7 repelling beads joined by 10 springs

Classical beads a to g move in a plane. Each of the springs ab, ac, ae, bc, be, cd, cf, de, dg, ef has the energy r²/2, and each of the 21 pairs of beads adds −ln r, r being their distance. Springs can cross. Enclose the lowest energy E₀.

Bounds are rounded outwards (lower ones down, upper ones up), the best c down, and energies in other dimensions up. Unless stated otherwise, gaps come from the printed bounds.

For any w > 0, −ln r ≥ m(w) − wr²/2 with m = (1 + ln w)/2, and equality at w = 1/r². Giving each pair a weight w leaves Σ m(w) plus a quadratic form in the positions, with the matrix Ω = L − L(w), where L is the springs' graph Laplacian and L(w) that of the weights. So Ω ⪰ 0 proves E₀ ≥ Σ m(w).

Equal weights. The degrees are 3, 3, 4, 3, 4, 2, 1, and det(λ − L) = λ(λ − 2)(λ − 4)²(λ³ − 10λ² + 26λ − 14). Its lowest nonzero root, 0.7269, must cover the eigenvalue 7w of L(w), so w = 0.1038 (rounded down) and E₀ ≥ −13.29.

Paths. There are 10, 8, 3 pairs at graph distances D = 1, 2, 3. Try w = c/D². By Cauchy–Schwarz a pair's r² is at most D times the sum of r² along a shortest path, so it loads each spring there by c/D, shared equally among such paths. The loads, divided by c, are
dg: 1 + 2/2 + 3/3 = 3
cd de: 1 + (11/4)/2 + (3/2)/3 = 2.875
cf ef: 1 + (7/4)/2 + (1/2)/3 = 2.0417
ac ae bc be: 1 + (5/4)/2 + (1/2)/3 = 1.7917
ab: 1
Loads up to 1 keep Ω ⪰ 0, so c ≈ 0.3333. The unrounded c gives m ≈ −0.0493, −0.7425, −1.1479 and E₀ ≥ −9.88. Testing Ω directly allows c = 0.4033, for −7.88.

Free weights. E is convex in the Gram matrix of the beads, so its minimum in 6 dimensions is easy to find, and its unrounded distances give the best w, here rounded down.
pairs | D | r | w | m | r in 2D
ab | 1 | 0.914 | 1.19 | 0.5870 | 0.85
ac ae bc be | 1 | 1.302 | 0.59 | 0.2362 | 1.15–1.47
cd de | 1 | 1.769 | 0.319 | −0.0713 | 1.48–2.02
cf ef | 1 | 1.396 | 0.512 | 0.1653 | 1.06–1.68
dg | 1 | 1.797 | 0.309 | −0.0872 | 1.80
ad bd | 2 | 2.665 | 0.14 | −0.4831 | 2.59–2.94
af bf | 2 | 2.069 | 0.233 | −0.2284 | 2.04–2.44
ce | 2 | 1.024 | 0.953 | 0.4759 | 0.80
cg eg | 2 | 3.527 | 0.0803 | −0.7610 | 3.26–3.81
df | 2 | 2.429 | 0.169 | −0.3889 | 2.29
ag bg | 3 | 4.403 | 0.0515 | −0.9831 | 4.29–4.73
fg | 3 | 4.078 | 0.0601 | −0.9059 | 3.90
Ω has the diagonal 0.206, 0.206, 0.956, 1.604, 0.956, 0.281, 0.367, and exact elimination finds only the positive pivots 0.206, 0.03, 0.106, 0.06, 0.004, 0.001. So E₀ ≥ −4.10. Weights of 14 digits (<0.01 s) give −4.08, and with the best of 150 descents in 2D,
−4.08 ≤ E₀ ≤ −3.75.

Relative to the spring energy, which the virial theorem fixes at 10.5, the gap is 91% with equal weights, 58% with paths, 39% with the best c and 3.1% with free weights. The relaxed optimum spans 4 dimensions (numerically), with Σx² = 15.2, 2.55, 0.524, 0.418 along its principal axes. The trial has Σx² = 15.9, 3.17. Of the gap, from unrounded values, 1.3% is the quadratic form Ω, and the tangents lose 98.7%, led by the rows of cf (32.7%), ce (15.8%) and cd (15.0%). The best energies found in 1D (−1.92) and in 3D (−4.03) obey the same bound.